Density-matrix conditions for a seven-site cluster with eight bonds in the Hubbard model

The seven sites have one orbital each, and the eight bonds are 1–2–3–4–5, 1–3, 3–5, 3–6 and 3–7. The Hamiltonian is H = −t Σ hᵢⱼ + U Σ nᵢ↑nᵢ↓, where hᵢⱼ = Σσ (c†ᵢσ cⱼσ + h.c.) hops along a bond. Here t = 1 and U = 8, so energies are in units of t.

We bound E₀, the lowest energy of this finite lattice model with six electrons and any spin, by minimizing ⟨H⟩ under conditions that every two-electron density matrix obeys. The dual solutions are verified in interval arithmetic.

Bounds are rounded outwards (lower ones down, upper ones up). Gaps, gains and their percentages come from the printed numbers.

The one-electron levels are −2.856, −1, −0.322, 0, 1 (twice) and 2.177, so six free electrons close a shell below a gap of 0.322. The best determinant found, which breaks spin symmetry with |n↑ − n↓| up to 0.92, gives E₀ ≤ −3.426 and a Lanczos vector of spin 0 over 1225 determinants gives E₀ ≤ −4.571, a correlation energy of 1.145.

Averaged over spin rotations and the 16 permutations of the sites that preserve H, the one- and two-electron density matrices have 114 distinct entries, which fix ⟨H⟩ and are tied by ⟨Σnᵢ⟩ = 6 and ⟨c†c(Σnᵢ − 6)⟩ = 0. Condition D asks for ⟨A†A⟩ ≥ 0 for every combination A of products cc, which gives blocks of 28 singlet and 21 triplet pairs. Alone, it lets all 15 electron pairs take the ground state of two electrons with the one-body terms divided by 5. That energy is at least −0.8747 for a singlet and −0.7712 for a triplet, so E₀ ≥ 15×(−0.8747) = −13.1205. This puts 5.13 electrons in one orbital.

Q does the same for c†c†, and G for c†c less a constant, with 49 charge and 49 spin operators. T1 and T2 ask for ⟨A†A + AA†⟩ ≥ 0 with A made of ccc or of c†cc, in which three-electron terms cancel; T2 has 343 spin-½ and 147 spin-3/2 operators. Symmetry splits the blocks further.

conditions | largest block | seconds | E₀ ≥ | gap/correlation energy
DQ | 10 | 0.05 | −6.225 | 144%
DG | 13 | 0.08 | −5.050 | 42%
DQG | 13 | 0.1 | −4.937 | 32%
DQG + T1 | 22 | 0.2 | −4.680 | 9.5%
DQG + T2 terms within a bond | 18 | 0.1 | −4.855 | 25%
DQG + T2 terms on any two sites | 33 | 0.2 | −4.710 | 12%
DQG + T1 + T2 | 69 | 0.6 | −4.598 | 2.4%

The optima found violate the missing conditions by these lowest eigenvalues, for A with a unit vector of coefficients over distinct products of spin orbitals.

optimum | Q (singlet, triplet) | G (charge, spin) | T1 (spin ½, 3/2) | T2 (spin ½, 3/2)
D | −1.8, −1.8 | −2.4, −10 | −1.9, −1.9 | −10, −10
DQ | imposed | −0.39, −0.45 | −0.14, −0.098 | −0.51, −0.48
DG | −0.061, ≥ 0 | imposed | −0.081, −0.019 | −0.12, −0.063
DQG | imposed | imposed | −0.068, −0.019 | −0.097, −0.072
DQG + T1 | imposed | imposed | imposed | −0.021, −0.051

A most violated T2 operator at the DQG optimum has 4%, 46% and 50% of its weight on one, two and three sites. Of the 0.339 that T1 and T2 gain together, T1 alone brings 76% and T2 within bonds 24%. Taking one block out of DQG lowers its unrounded bound by 1.246 for D's singlets, 0.299 for G's spin block, 0.113 for Q's singlets, 0.028 for G's charge block and 0.013 for D's triplets, and by under 0.001 for Q's triplets. Some of the uncertified optimal moments compare with the symmetry-averaged trial state's as follows.

moment | DQ | DQG | all five | trial state
⟨n₁⟩ | 0.855 | 0.842 | 0.858 | 0.863
⟨n₃⟩ | 0.781 | 0.759 | 0.699 | 0.683
⟨n₆⟩ | 0.899 | 0.936 | 0.935 | 0.932
⟨n₁↑n₁↓⟩ | 0.012 | 0.019 | 0.028 | 0.028
⟨n₃↑n₃↓⟩ | 0.013 | 0.035 | 0.046 | 0.045
⟨n₆↑n₆↓⟩ | 0.002 | 0.004 | 0.004 | 0.004
⟨h₁₂⟩ | 1.320 | 1.002 | 1.020 | 1.029
⟨h₁₃⟩ | 0.707 | 0.690 | 0.716 | 0.716
⟨h₃₆⟩ | 0.630 | 0.555 | 0.503 | 0.489
⟨S₁·S₂⟩ | −0.973 | −0.418 | −0.489 | −0.506
⟨S₁·S₃⟩ | −0.180 | −0.112 | −0.091 | −0.089
⟨S₃·S₆⟩ | −0.210 | −0.153 | −0.071 | −0.045
natural occupation 2 | 1.765 | 1.483 | 1.541 | 1.556
natural occupation 3 | 1.410 | 1.083 | 1.119 | 1.172
natural occupation 4 | 0.539 | 0.844 | 0.833 | 0.794
natural occupation 5 | 0.195 | 0.341 | 0.348 | 0.349

As U varies, the first three rungs give these lower bounds.

U | best determinant | trial spin | E₀ ≤ | DQ | DG | DQG | last gap/correlation energy
−4 | −15.066 | 0 | −16.165 | −61.019 | −16.364 | −16.325 | 15%
1 | −7.1709 | 0 | −7.3084 | −7.518 | −7.3199 | −7.3161 | 5.6%
2 | −6.225 | 0 | −6.576 | −7.096 | −6.624 | −6.610 | 9.7%
4 | −4.681 | 0 | −5.589 | −6.636 | −5.777 | −5.726 | 15%
8 | −3.426 | 0 | −4.571 | −6.225 | −5.050 | −4.937 | 32%
16 | −2.665 | 0 | −3.810 | −5.944 | −4.605 | −4.438 | 55%